Diamagnetism and the Landau bound combined

(a) A particle in the plane has H = Π² + V, where Π = p − A and ħ = 2m = 1. The field curl A is B = 9r/2 + 8, and V = r⁴/2 + 4r². Enclose its lowest energy E₀ over all angular momenta.
(b) As in (a), with V = 4r⁴ + 4r².

Bounds are rounded outwards (lower ones down, upper ones up). Gaps and percentages come from the rounded numbers as printed.

(a) As [Π₁, Π₂] = iB, Π² − B is a square. By the diamagnetic inequality also Π² ≥ div W − W² for any radial field W, with div W = W′ + W/r. Mixing them in shares θ and 1 − θ gives H ≥ U = V + θB + (1 − θ)(div W − W²).

θ = 1 has U = r⁴/2 + 4r² + 9r/2 + 8, and so E₀ ≥ 8.

θ = 0 with W = 2r has
  U = r⁴/2 + 4r² + (4 − 4r²) = r⁴/2 + 4
  U − 4 = r⁴/2 ≥ 0
so E₀ ≥ 4.

θ = 9/10 with W = 15r/2 + 1 has
  U = r⁴/2 + 4r² + (9/10)(9r/2 + 8) + (1/10)(−225r²/4 − 15r + 14 + 1/r) = r⁴/2 − 13r²/8 + 51r/20 + 43/5 + 1/(10r)
  r(U − 19/2) = r⁵/2 − 13r³/8 + 51r²/20 − 9r/10 + 1/10 = (r − 1/4)²[(r − 1)²(r/2 + 5/4) + 2r/5 + 7/20] + 11r³/160 + 43r²/320 ≥ 0
so E₀ ≥ 19/2 = 9.5.

Upper bound. Take A azimuthal, of size 3r²/2 + 4r. Radial states see the potential 11r⁴/4 + 12r³ + 20r². The state ψ = e^(−a²r²/2) has ⟨rⁿ⁺²⟩/⟨rⁿ⟩ = (n + 2)/(2a²) and ⟨r⟩ = √π/(2a), and kinetic energy a². So ⟨H⟩ = a² + 11/(2a⁴) + 9√π/a³ + 20/a², which has a minimum near a = 2.38, and a = 7/3 gives E₀ ≤ 49/9 + 891/4802 + 243√π/343 + 180/49 < 10.56.

So 9.50 ≤ E₀ ≤ 10.56, a gap of 11% of ⟨Π²⟩ (9.80). Numerically (uncertified) E₀ ≈ 10.542. On the same scale the lower bounds 8.00, 4.00 and 9.50 miss it by 26%, 67% and 11%, and the upper by 0.18%.

(b) θ = 1 has U = 4r⁴ + 4r² + 9r/2 + 8, and so E₀ ≥ 8.

θ = 0 with W = 3r has
  U = 4r⁴ + 4r² + (6 − 9r²) = 4r⁴ − 5r² + 6
  U − 22/5 = 4r⁴ − 5r² + 8/5 = 4(r² − 5/8)² + 3/80 ≥ 0
so E₀ ≥ 22/5 = 4.4.

θ = 9/10 with W = 9r + 1/2 has
  U = 4r⁴ + 4r² + (9/10)(9r/2 + 8) + (1/10)(−81r² − 9r + 71/4 + 1/(2r)) = 4r⁴ − 41r²/10 + 63r/20 + 359/40 + 1/(20r)
  r(U − 29/3) = 4r⁵ − 41r³/10 + 63r²/20 − 83r/120 + 1/20 = (r − 1/6)²[(r − 1/2)²(4r + 16/3) + 17r/30 + 7/15] + 31r²/540 + 7r/540 ≥ 0
so E₀ ≥ 29/3 > 9.666.

Upper bound. Take A azimuthal, of size 3r²/2 + 4r. Radial states see the potential 25r⁴/4 + 12r³ + 20r². The state ψ = e^(−a²r²/2) has ⟨rⁿ⁺²⟩/⟨rⁿ⟩ = (n + 2)/(2a²) and ⟨r⟩ = √π/(2a), and kinetic energy a². So ⟨H⟩ = a² + 25/(2a⁴) + 9√π/a³ + 20/a², which has a minimum near a = 2.42, and a = 5/2 gives E₀ ≤ 25/4 + 8/25 + 72√π/125 + 16/5 < 10.791.

So 9.666 ≤ E₀ ≤ 10.791, a gap of 11% of ⟨Π²⟩ (9.83). Numerically (uncertified) E₀ ≈ 10.7494. On the same scale the lower bounds 8.000, 4.400 and 9.666 miss it by 28%, 65% and 11%, and the upper by 0.42%.